Ten strictly correlated electrons in a Gaussian dot

In the continuous plane, ten electrons have a density ρ ∝ exp(−r²). Pairs at distance d repel with w = 1/√(d² + 0.25). V is the least mean repulsion of any plan, a joint distribution of the 10 positions with density ρ.

Bounds on V are rounded outwards (lower ones down, upper ones up), and percentages come from the printed numbers.

A first bound uses only ∫r²ρ = 10·1 = 10. As Σ_{i<j} d² = 10Σ|r_i|² − |Σr_i|², the mean d² of the 45 pairs is at most (2/9)·10 ≈ 2.22, and since w is falling and convex in d², V is at least 45 times w at that d²: V ≥ 28.6.

Upper bounds. The mean number N(r) within r is 1, 2, … at r = 0.325, 0.472, 0.597, 0.715, 0.833, 0.957, 1.10, 1.27, 1.52. Cut ρ into 2000 thin annuli of equal weight, deal them into 200 equally likely configurations, optimize each one's angles and rotate it at random. Placing electrons at N(r) = t, 1 + t, 2 + t, … for 0 < t < 1 gives V ≤ 35.1275, the zigzag t, 2 − t, 2 + t, 4 − t, 4 + t, … gives 35.0699, and annealing the deal gives 35.0625 (6 s).

Lower bounds. Suppose w ≥ g = u(r) + u(r′) + Σ_{l≤L} K_l(r, r′) cos lθ at all radii and mutual angles θ, where each kernel K_l is positive semidefinite. Summed over all pairs and self-pairs, its term is a sum of squared multipole moments, which average at least those of ρ (zero for l > 0). So V ≥ 9∫ρu + ½∬ρρK₀ − ½Σ∫ρK_l(r, r). A semidefinite program finds g in 18 radial splines, and interval arithmetic checks it everywhere, lowering it slightly where needed. Gaps to the best plan are relative to its repulsion:
L | unknowns | V ≥ | gap | time | g at r = r′ = 0.83
0 | 171 | 27.0907 | 23% | 5 s | 0.577
1 | 342 | 32.9610 | 6.0% | 7 s | 0.780 + 0.276 cos θ
2 | 513 | 34.5152 | 1.6% | 7 s | 0.872 + 0.396 cos θ + 0.101 cos 2θ
3 | 684 | 34.9430 | 0.34% | 10 s | 0.915 + 0.456 cos θ + 0.146 cos 2θ + 0.038 cos 3θ
4 | 855 | 35.0338 | 0.082% | 10 s | 0.935 + 0.486 cos θ + 0.169 cos 2θ + 0.055 cos 3θ + 0.013 cos 4θ
6 | 1197 | 35.0419 | 0.059% | 19 s | 0.943 + 0.498 cos θ + 0.179 cos 2θ + 0.063 cos 3θ + 0.019 cos 4θ + 0.003 cos 5θ
8 | 1539 | 35.0425 | 0.057% | 26 s | 0.943 + 0.498 cos θ + 0.179 cos 2θ + 0.063 cos 3θ + 0.019 cos 4θ + 0.003 cos 5θ
Terms of g under 0.0005 in size are left out.

So 35.0425 ≤ V ≤ 35.0625. What follows is uncertified.

The bound's derivative approximates the Kantorovich potential v = δV/δρ; a trap −v would balance the repulsion. The last three columns are averages over the best plan, for an electron at r and for the count within r:
r | N(r) | ρ | v − v(2) | outward force | distance to nearest neighbour | count's variance
0.14 | 0.19 | 3.1 | 5.33 | 0.86 | 0.59 | 0.16
0.25 | 0.61 | 3.0 | 5.19 | 1.5 | 0.60 | 0.24
0.41 | 1.55 | 2.7 | 4.87 | 2.4 | 0.60 | 0.25
0.54 | 2.53 | 2.4 | 4.52 | 3.0 | 0.59 | 0.29
0.66 | 3.53 | 2.1 | 4.13 | 3.4 | 0.62 | 0.36
0.77 | 4.47 | 1.8 | 3.74 | 3.7 | 0.64 | 0.37
0.89 | 5.47 | 1.4 | 3.28 | 3.8 | 0.73 | 0.40
1 | 6.32 | 1.2 | 2.87 | 3.8 | 0.73 | 0.54
1.2 | 7.63 | 0.75 | 2.14 | 3.5 | 0.82 | 0.23
1.4 | 8.59 | 0.45 | 1.48 | 3.1 | 0.92 | 0.29
1.7 | 9.44 | 0.18 | 0.655 | 2.5 | 1.1 | 0.25
2 | 9.82 | 0.058 | 0 | 1.9 | 1.4 | 0.15

How closely the rounded series for g follow w at r = r′ = 0.83:
θ | w | L = 1 | L = 2 | L = 4 | L = 8
15° | 1.835 | 1.047 | 1.342 | 1.596 | 1.634
30° | 1.517 | 1.019 | 1.265 | 1.434 | 1.452
45° | 1.237 | 0.975 | 1.152 | 1.227 | 1.229
60° | 1.032 | 0.918 | 1.020 | 1.032 | 1.032
75° | 0.887 | 0.851 | 0.887 | 0.882 | 0.885
90° | 0.784 | 0.780 | 0.771 | 0.779 | 0.783
105° | 0.710 | 0.709 | 0.682 | 0.708 | 0.710
120° | 0.657 | 0.642 | 0.624 | 0.656 | 0.657
150° | 0.595 | 0.541 | 0.580 | 0.592 | 0.594
180° | 0.577 | 0.504 | 0.577 | 0.576 | 0.577

Each program's dual is a relaxed pair distribution. In any plan 10 + 2⟨Σ_{i<j} cos lθ⟩ is a mean square, but these distributions need to keep it nonnegative only for l ≤ L:
l | L = 1 | L = 2 | L = 4 | L = 8 | plan
1 | 0.4 | 0.1 | 0.3 | 0.3 | 0.3
2 | −74 | 2.1 | 0.3 | 0.3 | 0.3
3 | 36 | −65 | 4 | 4 | 2.9
4 | 81 | 44 | 4 | 5 | 5
5 | −28 | 14 | −18 | 1.1 | 1.4
6 | −42 | 57 | 61 | 28 | 24

Some of the plan's configurations, as radii and angles from the outermost, with their repulsion before rounding:
1.6 at 0°, 1.5 at 137°, 1.2 at 281°, 1.1 at 211°, 0.78 at 93°, 0.76 at 39°, 0.63 at 329°, 0.58 at 164°, 0.49 at 249°, 0.10 at 61°: repulsion 35.2
1.6 at 0°, 1.5 at 149°, 1.1 at 286°, 1.1 at 220°, 0.83 at 100°, 0.81 at 45°, 0.61 at 336°, 0.57 at 169°, 0.43 at 255°, 0.18 at 71°: repulsion 35.2
2.0 at 0°, 1.4 at 156°, 1.1 at 281°, 0.95 at 219°, 0.89 at 99°, 0.84 at 42°, 0.70 at 337°, 0.50 at 164°, 0.38 at 264°, 0.23 at 58°: repulsion 34.8
1.6 at 0°, 1.3 at 146°, 1.3 at 228°, 1.1 at 291°, 0.97 at 91°, 0.72 at 40°, 0.63 at 184°, 0.54 at 339°, 0.40 at 256°, 0.27 at 109°: repulsion 35.4
1.5 at 0°, 1.2 at 140°, 1.2 at 225°, 1.1 at 78°, 1.0 at 283°, 0.66 at 182°, 0.60 at 330°, 0.59 at 34°, 0.39 at 111°, 0.31 at 252°: repulsion 35.4